Bottom of the lowest band, from local energies, in a hexagonal lattice with plane group p3m1

A particle in the infinite continuum has H = −∇² + V, where

V = 1.5 C₁ + 0.8 C₂ − C₃
C₁ = cos x + cos y + cos(x − y)
C₂ = cos 2x + cos 2y + cos(2x − 2y)
C₃ = sin 2x − sin 2y − sin(2x − 2y)

The coordinates are the phases bᵢ·r of the cell's reciprocal basis, so ∇² = ∂x² + ∂x∂y + ∂y², with energies in units of ħ²b₁²/2m. Reciprocal vectors G = (h, j) have integer entries, and |G|² = h² + hj + j². Bound the least energy E₀, which is measured from V's mean.

Bounds are rounded outwards (lower ones down, upper ones up). Percentages come from the printed numbers.

Term by term V ≥ −(1.5×3 + 0.8×3 + 1×3) = −9.9, and subdividing the cell proves V ≥ v = −6.05. To improve on E₀ ≥ −6.05, write H = (∇ + ∇S)†·(∇ + ∇S) + ε, with S real and periodic. Here ε = V + ∇²S − |∇S|² is the local energy of exp(−S). The first term is nonnegative and annihilates exp(−S), so min ε ≤ E₀ ≤ max ε (Barta).

Build S from C₁, C₂ and C₃. Each symmetrized wave C below has −∇²C = tC, so its coefficient in ∇Cᵢ·∇Cⱼ is that in CᵢCⱼ times (tᵢ + tⱼ − t)/2.

wave | t | size at most
C₁ | 1 | 3
C₂ | 4 | 3
C₃ | 4 | 3
C₄ = sin x − sin y − sin(x − y) | 1 | 3
C₅ = cos(2x − y) + cos(x − 2y) + cos(x + y) | 3 | 3
C₆ = cos(3x − 2y) + cos(3x − y) + cos(2x − 3y) + cos(2x + y) + cos(x − 3y) + cos(x + 2y) | 7 | 6
C₇ = sin(3x − 2y) − sin(3x − y) + sin(2x − 3y) − sin(2x + y) − sin(x − 3y) + sin(x + 2y) | 7 | 6
C₈ = cos 3x + cos 3y + cos(3x − 3y) | 9 | 3
C₉ = sin 3x − sin 3y − sin(3x − 3y) | 9 | 3
C₁₀ = cos(4x − 2y) + cos(2x − 4y) + cos(2x + 2y) | 12 | 3
C₁₁ = cos 4x + cos 4y + cos(4x − 4y) | 16 | 3
C₁₂ = sin 4x − sin 4y − sin(4x − 4y) | 16 | 3

C₁² = 3/2 + C₁ + C₅ + (1/2) C₂, so |∇C₁|² = 3/2 + (1/2) C₁ − (1/2) C₅ − (1/2) C₂
C₁C₂ = (1/2) C₁ + C₅ + (1/2) C₆ + (1/2) C₈, so ∇C₁·∇C₂ = C₁ + C₅ − (1/2) C₆ − C₈
C₁C₃ = (1/2) C₄ − (1/2) C₇ + (1/2) C₉, so ∇C₁·∇C₃ = C₄ + (1/2) C₇ − C₉
C₂² = 3/2 + C₂ + C₁₀ + (1/2) C₁₁, so |∇C₂|² = 6 + 2 C₂ − 2 C₁₀ − 2 C₁₁
C₂C₃ = −C₃ + (1/2) C₁₂, so ∇C₂·∇C₃ = −2 C₃ − 2 C₁₂
C₃² = 3/2 − C₂ + C₁₀ − (1/2) C₁₁, so |∇C₃|² = 6 − 2 C₂ − 2 C₁₀ + 2 C₁₁

For S = s₁C₁ + s₂C₂ + s₃C₃, ε has mean −1.5 s₁² − 6 s₂² − 6 s₃², and its terms include C₁ times 1.5 − s₁ − 0.5 s₁² − 2 s₁s₂, C₂ times 0.8 − 4 s₂ + 0.5 s₁² − 2 s₂² + 2 s₃² and C₃ times −1 − 4 s₃ + 4 s₂s₃.

The coefficients 1.5, 0.2 and −0.25 would make ∇²S cancel V. Tuned for a term-by-term estimate, S = 0.2 C₂ − 0.2 C₃ gives
ε = −0.48 + 1.5 C₁ − 0.36 C₃ + 0.16 C₁₀ − 0.16 C₁₂.
The waves add up to at most 6.540 in size, so E₀ ≥ −7.02, which is no better than v.

Tuned for the true minimum, S = 0.66 C₁ + 0.16 C₂ − 0.15 C₃ gives
ε = −0.942 + 0.411 C₁ + 0.3716 C₂ − 0.496 C₃ + 0.198 C₄ + 0.0066 C₅ + 0.1056 C₆ + 0.099 C₇ + 0.2112 C₈ − 0.198 C₉ + 0.0962 C₁₀ + 0.0062 C₁₁ − 0.096 C₁₂.
Subdivision proves −2.86 ≤ ε ≤ 3.1 everywhere.

Since min ε is concave in S, it can be maximized numerically, and then proved by subdivision. The listed waves join S in order of their terms' sizes in the last ε above. The shortfall is measured from the upper end of −2.38238 ≤ E₀ ≤ −2.38237, which Ritz's method and a Schur complement give in 501 fully symmetric functions (the ground state is positive, so it has that symmetry).

waves in S | rounded coefficients of C₁, C₂, C₃ | E₀ ≥ | relative shortfall | time
C₁, C₂ and C₃ | 0.66, 0.16, −0.15 | −2.86 | 20% | 28 ms
+ C₆, C₈ | 0.62, 0.21, −0.25 | −2.59 | 8.7% | 58 ms
+ C₄, C₇, C₉ | 0.66, 0.10, −0.097 | −2.429 | 2.0% | 67 ms
+ C₅, C₁₀, C₁₁, C₁₂ | 0.75, 0.11, −0.083 | −2.3916 | 0.39% | 0.3 s

The dual of the first row minimizes the energy over densities subject only to the uncertainty relation ⟨−∇²⟩ ≥ (1/4) ⟨C₁⟩²/⟨3/2 + (1/2) C₁ − (1/2) C₅ − (1/2) C₂⟩ and those for other mixtures of C₁, C₂ and C₃. These means are uncertified:

mean of | relaxed density | ground state
C₁ | −1.2 | −1.3
C₂ | −0.85 | −0.78
C₃ | 1.5 | 1.4
−∇² | 1.1 | 1.5

Second-order perturbation theory gives −1.5²×(3/2)/1 − 0.8²×(3/2)/4 − 1²×(3/2)/4 ≈ −3.990, which is provably too low, by about 67% of |E₀|.